Two-sided bounds on the π ionization energies of thiazole

Thiazole, C₃H₃NS, is the planar ring S–CH–N–CH–CH, numbered 1 to 5 in that order. The ring atoms lie on a circle in the yz plane, with z pointing from its centre to S1 and numbers increasing from +z towards +y, and outside bonds are radial. It has S1–C2 = 1.73, C2–N3 = 1.31, N3–C4 = 1.35, C4–C5 = 1.39, C5–S1 = 1.71 and C–H = 1.09 Å. Ĥ is the Coulomb Hamiltonian of 6 π electrons (38 more are frozen) in 5 orbitals: π₁² π₂² π₃² of Hartree–Fock (RHF) in cc-pVDZ, and the 2 virtual π combinations closest to the STO-3G space. Its rounded integrals define a finite-basis problem, not the continuum one. Energies are in eV, with totals counted from E(RHF) = −567.303 Eh. The Fock levels are π₁ −15.25 (26% on N3), π₂ −10.48 (50% on S1), π₃ −9.26 (31% each on C4 and C5), π₄ 5.37 (36% on C2) and π₅ 9.04 (40% on C4). Percentages are uncertified weights of orbitals on atoms and, below, of vectors in excitations i → a of the RHF determinant (only the largest are listed).

ψ is the lowest of 50 ¹A′ states (in Cs). Bound the vertical ionization energies I₁ ≤ I₂ ≤ …, counted within each symmetry, to ²A″ states of C₃H₃NS⁺ in the same orbitals, with trial spaces of up to n + 1 holes and n particles (1h, 2h1p, …) and sharp floors under higher levels. Bounds are rounded outwards. Widths are taken from the printed bounds; other table entries, intermediate steps and diagnostics use unrounded values.

As exceptions, the intervals for I + ε and comparisons between bounds come from the printed numbers. In the tables, the Ritz value θ₁ is an upper bound, and so is rounded up.

A converged Temple bound fixes ψ's energy at −1.3566. Counted from there, Ritz values θ_j are upper bounds on I_j. Let W be the Gram matrix of their residuals, with W₁₁ = σ₁². Let β_m be level m + 1, rounded down after an untimed diagonalization and proved by a Cholesky factorization, so that I_(m+1) ≥ β_m. If θ_m < β_m, the eigenvalues of the m×m matrix θ_j δ_jk − W_jk/√((β_m − θ_j)(β_m − θ_k)) are lower bounds on I₁ to I_m (Lehmann; Temple for m = 1).

²A″ has 75 states, beginning with 89% π₃ hole, 87% π₂ hole, 64% π₁ hole and 60% π₃² → π₄, and β₁ = 10.03, β₂ = 13.61 and β₃ = 16.03. The bare π₃ hole has θ = 9.264 + 1.357, and 29% of its variance is from 2h1p terms; its largest part is 11% π₂² π₃ → π₄². At 3h2p, θ₁ = 9.335, θ₂ = 10.117, W₁₁ = 1.747, W₂₂ = 2.653 and |W₁₂| = 0.2677. Temple gives I₁ ≥ 9.335 − 1.747/(10.03 − 9.335) ≈ 6.82. For m = 2 the diagonal is 9.335 − 1.747/4.275 = 8.93 and 10.117 − 2.653/3.493 = 9.36, and the coupling 0.2677/√(4.275×3.493) = 0.0693, so I₁ ≥ 8.91 and I₂ ≥ 9.36.
space | size | ms | θ₁ | σ₁ | I₁ ≥ (m = 1) | I₁ ≥ (m = 2) | I₁ ≥ (m = 3) | I₂ without β₁ | I₃ without β₂
1h | 3 | 0.6 | 10.63 | 4.87 | – | −5.69 | – | [2.90, 11.84] | ≤ 16.61
2h1p | 21 | 0.7 | 10.09 | 4.20 | – | 2.06 | −0.31 | [6.83, 11.10] | [7.43, 14.73]
3h2p | 54 | 0.9 | 9.34 | 1.32 | 6.82 | 8.91 | 9.06 | [9.66, 10.12] | [12.52, 13.72]
4h3p | 72 | 0.9 | 9.292 | 0.674 | 8.675 | 9.173 | 9.217 | [9.91, 10.06] | [13.29, 13.64]
At 3h2p, m = 3 is 9.0 times as tight as Temple.

The best bounds, including those from β, compare with Koopmans' theorem (ε is the Fock level, as rounded) as follows, for the distinct tabulated levels enclosed to within 2 eV:
state | largest part | I | width/I | Koopmans' −ε | I + ε
1 ²A″ | 89% π₃ hole | [9.217, 9.292] | 0.81% | 9.26 | [−0.043, 0.032]
2 ²A″ | 87% π₂ hole | [10.03, 10.06] | 0.30% | 10.48 | [−0.45, −0.42]
3 ²A″ | 64% π₁ hole | [13.61, 13.64] | 0.22% | 15.25 | [−1.64, −1.61]